Densest packings on the Shastry–Sutherland lattice that avoid given separations

The infinite Shastry–Sutherland lattice has sites (1,−2), (−2,−1), (2,1), (−1,2), repeated with periods (6,0) and (0,6), with metric R² = x² + y². Each site has an occupation n = 0 or 1. Pairs fall into symmetry classes, and no two particles may form a pair of an excluded class.

class | R² | example | pairs per site
1 | 8 | (4,−1) to (2,1) | 1/2
2 | 10 | (2,1) to (−1,2) | 2
3 | 20 | (−2,−1) to (2,1) | 1
4 | 32 | (1,−2) to (5,2) | 1/2
5 | 34 | (1,−2) to (−4,1) | 2
6 | 36 | (−4,1) to (2,1) | 2
7 | 58 | (−5,−2) to (2,1) | 2
8 | 68 | (4,−1) to (−4,1) | 1

Bound the greatest density θ of this hard-core gas, over all configurations, when the excluded classes are {1, 2, 3, 4, 5}, {1, 2, 3, 4, 5, 6}, {1, 2, 3, 4, 5, 6, 7} or {1, 2, 3, 4, 5, 6, 7, 8}.

An inequality that holds in every state of a small cluster can be averaged over all the cluster's symmetry images. That makes it a linear constraint on θ = ⟨n⟩ in any configuration, periodic or not. Below, a, b, c, … are the values on a cluster's sites, in order, and brackets give the classes of their pairs.

Excluding {1, 2, 3, 4, 5}.
On the pair a (4,−1), b (2,1) [excluded], ⟨(1−a)(1−b)⟩ = 1 − 2θ ≥ 0. Hence θ ≤ 1/2.
On the triangle a (2,1), b (−1,2), c (1,4) [all pairs excluded], only one particle fits, so 1 − 3θ ≥ 0. Hence θ ≤ 1/3.
On the square a (1,−2), b (−2,−1), c (2,1), d (−1,2) [all pairs excluded], only one particle fits, so 1 − 4θ ≥ 0. Hence θ ≤ 1/4.
With particles only where x + y ≡ 2 mod 3 (4-site cell), θ = 1/4 is attained.

Excluding {1, 2, 3, 4, 5, 6}.
On a (5,−4), b (1,−2), c (7,−2), d (−2,−1), e (4,−1), f (2,1), g (−1,2), k (5,2), l (1,4), m (4,5), add these lines, whose means follow the arrows:
  −(d + m) − 3(b + e + f + g + k + l) → −20θ
  bm + dk − (ad + cm) → 0, in a further class 7, with R² = 58
Over 24 allowed states the least sum is −3, so 3 − 20θ ≥ 0. Hence θ ≤ 3/20.
With particles only where 4x + y ≡ 0, 10 mod 15 (20-site cell), θ = 3/20 is attained.

Excluding {1, 2, 3, 4, 5, 6, 7}.
On a (2,−5), b (1,−2), c (−2,−1), d (4,−1), e (−4,1), f (2,1), g (−1,2), k (5,2), l (1,4), m (−2,5), add:
  −(b + c + d + f + g + k + l + m) → −8θ
  dm − ae → 0, in a further class 9′, with R² = 72
Over 17 allowed states the least sum is −1, so 1 − 8θ ≥ 0. Hence θ ≤ 1/8.
With particles only where x + y ≡ 5 mod 12 (8-site cell), θ = 1/8 is attained.

Excluding {1, 2, 3, 4, 5, 6, 7, 8}. The bound θ ≤ 1/8 still holds.
With the same packing, θ = 1/8 is attained.

excluded classes | sites in the largest cluster that the bound uses | upper bound | packing's density | gap relative to that density
{1, 2, 3, 4, 5} | 4 | 1/4 | 1/4 | 0
{1, 2, 3, 4, 5, 6} | 10 | 3/20 | 3/20 | 0
{1, 2, 3, 4, 5, 6, 7} | 10 | 1/8 | 1/8 | 0
{1, 2, 3, 4, 5, 6, 7, 8} | 10 | 1/8 | 1/8 | 0